Cutting an 11-site piece of the triangular lattice into fragments: lower bounds in the extended Hubbard model

The sites, with one orbital each, lie on a triangular grid:

   1   2       3   4
 5   6   7   8   9  10
          11

The 17 nearest-neighbour bonds are 1–2, 3–4, 5–6–7–8–9–10, 1–5, 1–6, 2–6, 2–7, 3–8, 3–9, 4–9, 4–10, 7–11 and 8–11. The Hamiltonian is H = −t Σ hᵢⱼ + U Σ nᵢ↑nᵢ↓ + V Σ (nᵢ − 1)(nⱼ − 1), where hᵢⱼ = Σσ (c†ᵢσ cⱼσ + h.c.) hops along a bond. Here t = 1, U = 3 and V = 1 on the bonds, so energies are in units of t.

We bound E₀, the lowest energy of this finite lattice model with six electrons, using interacting pieces of at most five sites.

Bounds are rounded outwards (lower ones down, upper ones up). Gaps and percentages come from the printed numbers.

From above, the best determinant found gives −11.804 and a Lanczos vector of spin 0 over 27,225 determinants gives E₀ ≤ −12.162, with a hopping energy of −15.1. For a lower bound, put xᵢ = nᵢ − 1 and qᵢ = xᵢ²/2. Since Σxᵢ = −5, the on-site terms equal 3Σqᵢ − 7.5, and any multiple μ(Σxᵢ + 5) can be subtracted. If H is cut into pieces, E₀ is at least the sum of their lowest eigenvalues, each taken over all electron numbers N and spins S (Anderson's bound).

Start with the triangles. Each term is shared equally among those of the seven pieces that contain it. Here μ = −5.4, which leaves a constant of 19.5. Like pieces share a row.

piece | how many | N, S | energy ≥
−h₁₂ − 0.5(h₁₆ + h₂₆) + 1.5(q₁ + q₂) + q₆ + 2.7(x₁ + x₂) + 1.8x₆ + x₁x₂ + 0.5(x₁x₆ + x₂x₆) | 2 | 2, 0 | −4.208
−(h₁₅ + h₅₆) − 0.5h₁₆ + 1.5q₁ + 3q₅ + q₆ + 2.7x₁ + 5.4x₅ + 1.8x₆ + x₁x₅ + x₅x₆ + 0.5x₁x₆ | 2 | 2, 0 | −5.948
−0.5h₂₆ − (h₂₇ + h₆₇) + 1.5(q₂ + q₇) + q₆ + 2.7(x₂ + x₇) + 1.8x₆ + 0.5x₂x₆ + x₂x₇ + x₆x₇ | 2 | 2, 0 | −5.012
−(h₇₈ + h₇,₁₁ + h₈,₁₁) + 1.5(q₇ + q₈) + 3q₁₁ + 2.7(x₇ + x₈) + 5.4x₁₁ + x₇x₈ + x₇x₁₁ + x₈x₁₁ | 1 | 2, 0 | −6.830

So E₀ ≥ 19.5 − 2×4.208 − 2×5.948 − 2×5.012 − 6.830 = −17.666. The pieces' ground states disagree: ⟨h₁₆⟩ is 1.31 in {1, 2, 6} but 1.58 in {1, 5, 6} (the symmetry-averaged trial state has 1.21), and ⟨q₂⟩ is 0.260 in {1, 2, 6} but 0.316 in {2, 6, 7} (the trial state has 0.334). Moving a little of a term to the piece where it contributes the higher energy raises the sum.

The next table tunes the shares, then adds a free-electron piece that spans the whole graph (its minimum is −Σ|one-electron levels|), and then lets overlapping pieces trade terms Sᵢ·Sⱼ, xᵢxⱼ and longer hops that cancel in the sum. Each entry has its own tuned μ. A piece that lies inside a larger one is dropped.

pieces | how many | sites in each | equal | tuned | free piece | trades | gap/hopping energy | seconds
bonds | 17 | 2 | −20.037 | −19.058 | −15.855 | −15.855 | 24% | 0.8
stars (a site and its neighbours) | 4 | 5 | −13.671 | −12.519 | −12.501 | −12.437 | 1.8% | 1.4
connected triples | 25 | 3 | −20.900 | −17.000 | −13.520 | −13.329 | 7.7% | 4.4
triangles | 7 | 3 | −17.591 | −17.231 | −13.537 | −13.537 | 9.1% | 0.9
connected sets of four | 34 | 4 | −18.060 | −14.357 | −13.165 | −12.754 | 3.9% | 15
fused triangles (joined in pairs where they share a bond) | 5 | 3–4 | −16.123 | −14.959 | −13.255 | −13.061 | 6.0% | 0.6

For the stars, the three steps remove 76%, 1% and 4% of the equal shares' gap.

Here is a whole certificate on the stars, with the shares from the column “trades” rounded. Here μ = −3.6, which leaves a constant of 10.5. Copies are images under the symmetry (1↔4, 2↔3, 5↔10, 6↔9, 7↔8). A piece's slack is its mean in the symmetry-averaged trial state less its bound.

piece | copies | N, S | energy ≥ | slack
−0.83h₁₂ − 0.99h₁₅ − 0.85h₁₆ + 0.2h₁₇ + 0.11h₂₅ − 0.86h₂₆ − 0.45h₂₇ − 0.91h₅₆ + 0.12h₅₇ − 0.49h₆₇ + 3(q₁ + q₅) + 2.78q₂ + 2.92q₆ − 0.05q₇ + 3.61x₁ + 3.29x₂ + 3.6x₅ + 3.57x₆ + 0.75x₇ + x₁x₂ + x₁x₅ + x₁x₆ + x₅x₆ + 0.98x₂x₆ + 0.61x₂x₇ + 0.64x₆x₇ + 0.22S₂·S₇ + 0.19S₆·S₇ | 2 | 4, 0 | −7.850 | 0.026
−0.02h₂₆ − 0.38h₂₇ + 0.1h₂₈ + 0.2h₂,₁₁ − 0.25(h₆₇ + h₇₈) + 0.05h₆₈ + 0.16h₆,₁₁ − 0.74h₇,₁₁ − 0.05h₈,₁₁ + 0.22q₂ + 0.08q₆ + 2.61q₇ + 0.44q₈ + 1.5q₁₁ + 0.37x₂ + 0.19x₆ + 2.56x₇ + 0.33x₈ + 1.78x₁₁ + 0.02x₂x₆ + 0.39x₂x₇ + 0.36x₆x₇ + 0.5x₇x₈ + 0.97x₇x₁₁ + 0.03x₈x₁₁ − 0.22S₂·S₇ − 0.19S₆·S₇ + 0.5S₇·S₁₁ − 0.5S₈·S₁₁ | 2 | 4, 1 | −2.261 | 0.079
−0.17(h₁₂ + h₂₇ + h₃₄ + h₃₈) − 0.01(h₁₅ + h₄,₁₀) − 0.15(h₁₆ + h₄₉) − 0.2(h₁₇ + h₂,₁₁ + h₃,₁₁ + h₄₈) − 0.11(h₂₅ + h₃,₁₀) − 0.12(h₂₆ + h₃₉ + h₅₇ + h₈,₁₀) − 0.1(h₂₈ + h₃₇) − 0.09(h₅₆ + h₉,₁₀) − 0.26(h₆₇ + h₈₉) − 0.05(h₆₈ + h₇₉) − 0.16(h₆,₁₁ + h₉,₁₁) − 0.5h₇₈ − 0.21(h₇,₁₁ + h₈,₁₁) − 0.01(x₁ + x₄) − 0.06(x₂ + x₃) − 0.16(x₆ + x₉) − 0.04(x₇ + x₈) + 0.04x₁₁ | 1 | free | −2.774 | 0.125

So E₀ ≥ 10.5 − 2×7.850 − 2×2.261 − 2.774 = −12.496. The slacks of all copies add up to 0.335, which is this certificate's gap up to rounding, and 47% of that lies in the piece on {2, 6, 7, 8, 11} and its image. The best entry in the table of all the cuts gives −12.437 ≤ E₀ ≤ −12.162.